Necessary and sufficient conditions for the well 1/(1 + r)³ to bind in two dimensions

In the continuum in two dimensions, H = −∇² − g v(r) (ħ = 1, mass ½), with v(r) = 1/(1 + r)³. For angular momenta m = 1, 2, 3, 5, 6, 7 and 8, bound the coupling at which the first bound state appears.

Bounds and their coefficients are rounded outwards (lower bounds down, sufficient couplings up). The table of lower bounds and the errors come from the printed numbers.

With t = ln r and λ = m, a sector binds exactly when some w(t), which stands for the radial function, has ∫(w′² + λ²w²) dt < g∫q w² dt, where q = r²v. Hölder's inequality and the sharp Sobolev inequality on the line then require g^p I(p) ≥ C(2λ)^(2p−1), with I(p) = ∫q^p dt and C = p^p Γ(p)²/((p − 1)^(p−1) Γ(2p)) (Glaser–Martin–Grosse–Thirring). p = 1 is Bargmann's condition.

I(1) = ∫ r/(1 + r)³ dr = 1/2 = 0.5, so g ≥ 4λ
I(5/4) = ∫ r^(3/2)/(1 + r)^(15/4) dr ≈ 0.272422, so g ≥ 7.2974λ^(6/5)
I(3/2) = ∫ r²/(1 + r)^(9/2) dr = 16/105 ≈ 0.152381, so g ≥ 8.9514λ^(4/3)
I(2) = ∫ r³/(1 + r)⁶ dr = 1/20 = 0.05, so g ≥ 10.327λ^(3/2)
I(3) = ∫ r⁵/(1 + r)⁹ dr = 1/168 ≈ 0.00595238, so g ≥ 10.654λ^(5/3)
I(4) = ∫ r⁷/(1 + r)¹² dr = 1/1320 ≈ 0.000757576, so g ≥ 10.342λ^(7/4)
I(6) = ∫ r¹¹/(1 + r)¹⁸ dr = 1/74256 ≈ 0.0000134669, so g ≥ 9.6728λ^(11/6)
p → ∞ is Hardy's bound. q peaks at r ≈ 2.00, where dq/dr = −r(r − 2)/(1 + r)⁴ vanishes, and q ≤ 4/27 gives g ≥ 27λ²/4.

The resulting lower bounds on g are:
m | p = 1 | 5/4 | 3/2 | 2 | 3 | 4 | 6 | ∞
1 | 4.00 | 7.29 | 8.95 | 10.32 | 10.654 | 10.34 | 9.67 | 6.75
2 | 8.00 | 16.7 | 22.5 | 29.2 | 33.8 | 34.786 | 34.46 | 27.0
3 | 12.0 | 27.2 | 38.7 | 53.6 | 66.4 | 70.7 | 72.489 | 60.7
5 | 20.0 | 50.3 | 76.5 | 115 | 155 | 172 | 184.9 | 168
6 | 24.0 | 62.6 | 97.5 | 151 | 211 | 237 | 258.3 | 243
7 | 28.0 | 75.3 | 119 | 191 | 272 | 311 | 342 | 330
8 | 32.0 | 88.4 | 143 | 233 | 340 | 393 | 437 | 432

Any trial w gives a sufficient coupling, the left side's integral over the right's. Calogero's has a kink at r = R, and the Sobolev optimizers are smooth.
m = 1: min(r/R, R/r) with R = 2.1 gives 2/0.13129, or 15.3. sech²(ln(r/2.2)/2) gives (16/5)/0.298366, or 10.726.
m = 2: min(r/R, R/r)² with R = 2 gives 4/0.071351, or 56.1. sech³(2 ln(r/2.1)/3) gives (256/35)/0.209557, or 34.904.
m = 3: min(r/R, R/r)³ with R = 2 gives 6/0.048522, or 123.7. sech⁵(3 ln(r/2.1)/5) gives (1024/77)/0.183375, or 72.522.
m = 5: min(r/R, R/r)⁵ with R = 2 gives 10/0.029437, or 340. sech⁸(5 ln(r/2)/8) gives (65536/2431)/0.143098, or 188.392.
m = 6: min(r/R, R/r)⁶ with R = 2 gives 12/0.024579, or 489. sech⁸(3 ln(r/2)/4) gives (393216/12155)/0.121101, or 267.14.
m = 7: min(r/R, R/r)⁷ with R = 2 gives 14/0.021093, or 664. sech⁸(7 ln(r/2)/8) gives (458752/12155)/0.104802, or 360.2.
m = 8: min(r/R, R/r)⁸ with R = 2 gives 16/0.018471, or 867. sech⁸(ln(r/2)) gives (524288/12155)/0.0922875, or 467.4.

A validated node count gives the true thresholds, and relative errors are measured from the middle of its interval. The table has them for the better upper bound and for the best finite p above. Its last columns share out the latter's loss, unless that is negligible, between the two inequalities, in the true state (uncertified).
m | between | upper bound's error | p | its error | Hölder's share | Sobolev's
1 | 10.6970 and 10.6971 | 0.27% | 3 | 0.40% | 63% | 37%
2 | 34.8575 and 34.8576 | 0.13% | 4 | 0.21% | 60% | 40%
3 | 72.5105 and 72.5106 | 0.016% | 6 | 0.030% | 69% | 31%
5 | 188.3099 and 188.3100 | 0.044% | 6 | 1.8% | 53% | 47%
6 | 266.458 and 266.459 | 0.26% | 6 | 3.1% | 53% | 47%
7 | 358.10 and 358.11 | 0.59% | 6 | 4.5% | 53% | 47%
8 | 463.25 and 463.26 | 0.89% | 6 | 5.7% | 53% | 47%